Testing seven moments of three qubits

X, Y, Z are Pauli matrices. Does any state have these means?
  (a) ⟨X₂⟩ = −1, ⟨Z₁⟩ = −0.5, ⟨X₁X₃⟩ = −0.5, ⟨Z₁X₂⟩ = 0.8, ⟨Z₂Z₃⟩ = 0.4, ⟨X₁X₂X₃⟩ = 0.4, ⟨Z₁Z₂Z₃⟩ = 0.2
  (b) ⟨X₂⟩ = −0.2, ⟨Z₁⟩ = −0.6, ⟨X₁X₃⟩ = −0.4, ⟨Z₁X₂⟩ = −0.2, ⟨Z₂Z₃⟩ = −1, ⟨X₁X₂X₃⟩ = 0.4, ⟨Z₁Z₂Z₃⟩ = 0.8
  (c) ⟨X₂⟩ = 0.2, ⟨Z₁⟩ = 0.1, ⟨X₁X₃⟩ = 0.9, ⟨Z₁X₂⟩ = 0.1, ⟨Z₂Z₃⟩ = −0.3, ⟨X₁X₂X₃⟩ = −0.2, ⟨Z₁Z₂Z₃⟩ = −0.4
  (d) ⟨X₂⟩ = −0.8, ⟨Z₁⟩ = 0.4, ⟨X₁X₃⟩ = 0.8, ⟨Z₁X₂⟩ = −0.4, ⟨Z₂Z₃⟩ = 0.2, ⟨X₁X₂X₃⟩ = −0.8, ⟨Z₁Z₂Z₃⟩ = 0.4

(a) For A = x₁ + x₂·Z₁ + x₃·X₂ + x₄·X₁X₃ + x₅·Z₂Z₃ with real x, every state has ⟨A†A⟩ = xᵀMx ≥ 0. Here Mᵢⱼ is the real part of ⟨Oᵢ†Oⱼ⟩, for the operators O in A:
  M₁₁ = 1; M₁₂ = ⟨Z₁⟩; M₁₃ = ⟨X₂⟩; M₁₄ = ⟨X₁X₃⟩; M₁₅ = ⟨Z₂Z₃⟩
  M₂₂ = 1; M₂₃ = ⟨Z₁X₂⟩; M₂₄ = 0; M₂₅ = ⟨Z₁Z₂Z₃⟩
  M₃₃ = 1; M₃₄ = ⟨X₁X₂X₃⟩; M₃₅ = 0
  M₄₄ = 1; M₄₅ = 0
  M₅₅ = 1
With the given numbers, M = [[1, −0.5, −1, −0.5, 0.4], [−0.5, 1, 0.8, 0, 0.2], [−1, 0.8, 1, 0.4, 0], [−0.5, 0, 0.4, 1, 0], [0.4, 0.2, 0, 0, 1]]. No principal 2 × 2 minor is negative. Completing squares,
  10xᵀMx = (2/5)(2x₁ + x₂ + 5x₅)² + (1/10)(−5x₁ + 4x₃ + 10x₄)² + (2/105)(−20x₁ + 20x₂ + 21x₃)² + (1/21840)(191x₁ + 208x₂)² − (705/208)x₁².

The squared forms are independent, so a negative coefficient makes xᵀMx negative for some x, and no state has these means. For example, A = 2 − Z₁ + 2X₂ − Z₂Z₃ demands 10 − 4⟨Z₁⟩ + 8⟨X₂⟩ − 4⟨Z₂Z₃⟩ − 4⟨Z₁X₂⟩ + 2⟨Z₁Z₂Z₃⟩ ≥ 0, but 10 − 4·(−0.5) + 8·(−1) − 4·0.4 − 4·0.8 + 2·0.2 = −0.4.

(b) With the given numbers, M = [[1, −0.6, −0.2, −0.4, −1], [−0.6, 1, −0.2, 0, 0.8], [−0.2, −0.2, 1, 0.4, 0], [−0.4, 0, 0.4, 1, 0], [−1, 0.8, 0, 0, 1]]. Completing squares,
  5xᵀMx = (1/5)(−2x₁ + 2x₃ + 5x₄)² + (1/5)(−5x₁ + 4x₂ + 5x₅)² + (1/45)(5x₁ + 9x₂ − 5x₃)² + (4/1845)(4x₁ + 41x₃)² − (57/41)x₁².

No state has these means: A = 2 + X₁X₃ + 2Z₂Z₃ demands 9 + 4⟨X₁X₃⟩ + 8⟨Z₂Z₃⟩ ≥ 0, but 9 + 4·(−0.4) + 8·(−1) = −0.6.

(c) With the given numbers, M = [[1, 0.1, 0.2, 0.9, −0.3], [0.1, 1, 0.1, 0, −0.4], [0.2, 0.1, 1, −0.2, 0], [0.9, 0, −0.2, 1, 0], [−0.3, −0.4, 0, 0, 1]]. Completing squares,
  10xᵀMx = (1/10)(9x₁ − 2x₃ + 10x₄)² + (1/10)(−3x₁ − 4x₂ + 10x₅)² + (1/25)(5x₁ − x₂ + 19x₃)² + (11/475)(19x₂ + 4x₃)² − (99/19)x₃².

No state has these means: A = 3 − X₂ − 3X₁X₃ + Z₂Z₃ demands 20 − 6⟨X₂⟩ − 18⟨X₁X₃⟩ + 6⟨Z₂Z₃⟩ + 6⟨X₁X₂X₃⟩ ≥ 0, but 20 − 6·0.2 − 18·0.9 + 6·(−0.3) + 6·(−0.2) = −0.4.

(d) With the given numbers, M = [[1, 0.4, −0.8, 0.8, 0.2], [0.4, 1, −0.4, 0, 0.4], [−0.8, −0.4, 1, −0.8, 0], [0.8, 0, −0.8, 1, 0], [0.2, 0.4, 0, 0, 1]]. Completing squares,
  5xᵀMx = (1/5)(4x₁ − 4x₃ + 5x₄)² + (1/5)(x₁ + 2x₂ + 5x₅)² + (2/5)(2x₁ + 2x₂ − x₃)² + (1/35)(−6x₂ + 7x₃)² + (11/7)x₂².

No square has a negative coefficient, which proves nothing by itself. But the means are those of 2|↑↑↑⟩ − |↑↑↓⟩ − |↑↓↑⟩ + |↑↓↓⟩ + |↓↑↓⟩ + |↓↓↑⟩ − |↓↓↓⟩ (with Z = 1 on ↑), of squared norm 10.